Temple's bound with a proved gap for a 16-site piece of the square lattice in the Hubbard model

The sites, with one orbital each, lie on a square grid:

 1   2   3   4
 5   6   7   8   9
        10  11  12
        13  14
        15  16

The 22 nearest-neighbour bonds are 1–2–3–4, 5–6–7–8–9, 10–11–12, 13–14, 15–16, 1–5, 2–6, 3–7, 4–8, 7–10, 8–11, 9–12, 10–13, 11–14, 13–15 and 14–16. The Hamiltonian is H = −t Σ hᵢⱼ + U Σ nᵢ↑nᵢ↓, where hᵢⱼ = Σσ (c†ᵢσ cⱼσ + h.c.) hops along a bond. Here t = 1 and U = 4, so energies are in units of t.

With four electrons and total spin 1, this finite lattice model has 7,140 multiplets, with energies E₀ ≤ E₁ ≤ …. We bound E₀ from both sides, using only products of the Hamiltonian with vectors.

Bounds are rounded outwards: lower ones (including Temple's ρ) down, and upper ones (the mean energies) up. Differences and percentages come from the printed numbers.

Temple's inequality says that a state with mean energy m and variance σ² gives E₀ ≥ m − σ²/(ρ − m), provided that m < ρ ≤ E₁. It follows from ⟨(H − E₀)(H − ρ)⟩ ≥ 0. A Ritz value for E₁ is an upper bound, so it can't serve as ρ. But the repulsion is positive, so no level Eⱼ falls as U grows, and at U = 0 all are known. The one-electron levels are ±3.0375, ±2.3887, ±1.9329, ±1.3233, ±1.0431, ±0.5483, ±0.3384 and ±0.2784. Listing their occupations from the lowest up, the free triplets begin:

level | occupations | energy
E₀ | 211 | −10.3966
E₁ | 2101 | −9.7870
E₂ | 121 | −9.7478
E₃ | 21001 | −9.5068
E₄ | 2011 | −9.3312
E₅ | 112 | −9.2920

The free E₁ gives ρ = −9.787, but at U = 4 the best trial state has m = −9.887349, which leaves little room. So start from E₃ ≥ −9.507 and raise U in steps, with the start and the steps planned from the numerical low spectrum up to the final U. Eⱼ ≥ x means that at most j levels lie below x, so finding i of them in a window under x leaves at most j − i below the window, there and at all larger U. Residuals verify each value to 10⁻⁴ (0.04 s in all, without the planning).

U | known | eigenvalues found below that | conclusion
1.3 | E₃ ≥ −9.507 | −9.5158 | E₂ ≥ −9.516
1.8 | E₂ ≥ −9.516 | −9.5227 | E₁ ≥ −9.523

So ρ = −9.523 is valid at U = 4, whereas such a chain from E₂ is estimated to end near −9.76. The trial states are Lanczos vectors grown from the free ground triplet, which has Σ⟨nᵢ↑nᵢ↓⟩ = 0.0015 + 0.0096 + 0.0116 + 0.0048 + 0.0017 + 0.0125 + 0.0332 + 0.0451 + 0.0052 + 0.0151 + 0.0337 + 0.0040 + 0.0129 + 0.0131 + 0.0022 + 0.0021 = 0.2083, and so m ≈ −10.3966 + 4×0.2083. The tridiagonal matrix begins with −9.56, −0.39, −2.55, −2.54, −1.78 on its diagonal and 1.62, 2.72, 3.08, 3.60 beside it. Lehmann's bound is Temple's for the vector of the same Krylov space that makes it highest. Widths are shares of the 0.324 that m gains in all.

Lanczos steps | m ≥ E₀ | σ² | ρ − m | Temple | width | Lehmann | width
0 | −9.563029 | 2.639 | 0.040029 | −75.5 | 20351% | −75.5 | 20351%
1 | −9.842 | 0.213 | 0.319 | −10.51 | 206% | −10.47 | 194%
2 | −9.874 | 0.0462 | 0.351 | −10.01 | 42% | −9.99 | 36%
3 | −9.882 | 0.0170 | 0.359 | −9.930 | 15% | −9.915 | 10%
4 | −9.885 | 0.00708 | 0.362 | −9.905 | 6.2% | −9.897 | 3.7%
6 | −9.8869 | 0.00133 | 0.3639 | −9.8906 | 1.1% | −9.8890 | 0.65%
8 | −9.88723 | 0.000385 | 0.36423 | −9.8883 | 0.33% | −9.88770 | 0.15%
10 | −9.88731 | 0.000115 | 0.36431 | −9.88763 | 0.099% | −9.88745 | 0.043%
12 | −9.8873387 | 0.000037 | 0.3643387 | −9.88745 | 0.034% | −9.887377 | 0.012%
15 | −9.887349 | 0.0000055 | 0.364349 | −9.887365 | 0.0049% | −9.887356 | 0.0022%

Taking E₀ ≈ −9.887349, after two steps the upper bound is off by 0.013 and Temple's by 0.12. The inequality allows the admixed states to sit at ρ, 0.364 above E₀, while their typical excitation energy σ²/(m − E₀) is 0.0462/0.013 ≈ 3.6. The numerical E₁ ≈ −9.357 in place of ρ would narrow Temple's last bracket by a factor of 1.46. Temple's last bound is −9.887365, and Lehmann's best gives −9.887356 ≤ E₀ ≤ −9.887349. This triplet is nondegenerate, with the next at least 0.364349 higher.